A particle in a polyiamond of 21 triangles

·· ·· ·· ▲A ▼B ▲C ▼D ··
·· ·· ▲E ▼F ▲G ▼H ▲I ··
▼J ▲K ▼L ▲M ▼N ▲O ▼P ▲Q
·· ▼R ▲S ▼T ·· ·· ·· ▼U

These equilateral triangles of side 1 are joined along their common edges. Bound the lowest eigenvalue λ₁ of the continuum −∇² with hard walls. How fast do the bounds converge?

Bounds are rounded outwards (lower ones down, upper ones up), and the tabulated levels μ are rounded down. Gaps and errors come from the printed numbers.

The area is 21√3/4, so Faber–Krahn gives λ₁ ≥ 1.998. Along the three lattice directions, chord lengths ℓ are at most (4, 4, 3) in H and N; (4, 3, 3) in F and G; (4, 4, 2) in B, C, K, L, M and P. Each chord costs at least π²/ℓ², |∇ψ|² is 2/3 of the three squared derivatives' sum, and no triangle, listed or not, has a smaller Σ1/ℓ² than the first, so λ₁ ≥ (2π²/3)(1/16 + 1/16 + 1/9) ≥ 1.553.

Crouzeix–Raviart functions are linear on each triangle and match only at edge midpoints. Their lowest level μ obeys μu = 16u − 4s, where s sums u over the other edges of an edge's two triangles. By Collatz–Wielandt, the largest s/u for any positive u on the 24 inner edges bounds μ from below:

edge | u | s | s/u ≤
AB | 26 | 52 + 35 = 87 | 3.347
AF | 52 | 26 + 58 + 89 = 173 | 3.327
BC | 35 | 26 + 29 + 63 = 118 | 3.372
CD | 29 | 35 + 63 = 98 | 3.380
CH | 63 | 35 + 29 + 91 + 56 = 211 | 3.350
EF | 58 | 52 + 55 + 89 = 196 | 3.380
EL | 55 | 58 + 54 + 74 = 186 | 3.382
FG | 89 | 52 + 58 + 91 + 99 = 300 | 3.371
GH | 91 | 63 + 89 + 99 + 56 = 307 | 3.374
GN | 99 | 89 + 91 + 87 + 66 = 333 | 3.364
HI | 56 | 63 + 91 + 35 = 189 | 3.375
IP | 35 | 56 + 37 + 24 = 117 | 3.343
JK | 25 | 54 + 28 = 82 | 3.280
KL | 54 | 55 + 25 + 28 + 74 = 182 | 3.371
KR | 28 | 25 + 54 + 15 = 94 | 3.358
LM | 74 | 55 + 54 + 87 + 54 = 250 | 3.379
MN | 87 | 99 + 74 + 54 + 66 = 293 | 3.368
MT | 54 | 74 + 87 + 21 = 182 | 3.371
NO | 66 | 99 + 87 + 37 = 223 | 3.379
OP | 37 | 35 + 66 + 24 = 125 | 3.379
PQ | 24 | 35 + 37 + 8 = 80 | 3.334
QU | 8 | 24 | 3.000
RS | 15 | 28 + 21 = 49 | 3.267
ST | 21 | 54 + 15 = 69 | 3.286

So μ ≥ 16 − 4×186/55 = 136/55, from EL. Liu's bound 1/λ₁ ≤ 1/μ + (0.1893h)² allows for what such functions miss on triangles of side h. With h = 1 it gives λ₁ ≥ 2.271. From above, take a continuous piecewise linear ψ with these values on the lattice with h = 1/2, where dots lie on the wall:

                 ·   ·   ·   ·   ·
               ·   7   8   4   ·
             ·  11  15  11   ·
           ·  12  19  19  11   ·
 ·   ·   ·  11  18  20  16   8   ·
   ·   3   8  14  15  12   8   3   ·
     ·   5   9   9   ·   ·   ·   1   ·
       ·   4   4   ·           ·   ·
         ·   ·   ·               ·

With Σψ² = 3679 and Σψψ′ = 9060 over neighbouring pairs, λ₁ ≤ 32(11037 − 9060)/(11037 + 9060) ≤ 3.148. On finer meshes, the same two methods give:

h | edges | μ | lower | upper | gap/upper | time
1/2 | 111 | 2.7861 | 2.7182 | 3.1374 | 13% | 10 ms
1/4 | 474 | 2.87079 | 2.8524 | 2.9767 | 4.2% | 20 ms
1/8 | 1956 | 2.898538 | 2.89384 | 2.93151 | 1.3% | 50 ms
1/16 | 7944 | 2.907648 | 2.90646 | 2.91819 | 0.40% | 0.4 s (also bounding λ₂ to λ₅)

Given λ₂ ≥ 5.24 from the last mesh, Lehmann–Goerisch with 1797 quartic functions narrows this to 2.912204 ≤ λ₁ ≤ 2.912241.

Against λ₁ ≈ 2.91222, halving h divides the lower bound's error by 3.24, 3.25 and 3.19 in turn, and the upper bound's by 3.49, 3.34 and 3.23. The widest corners are 240°, where ψ grows as r^(3/4), so the factor should tend to 2^(3/2) = 2.83 rather than 4.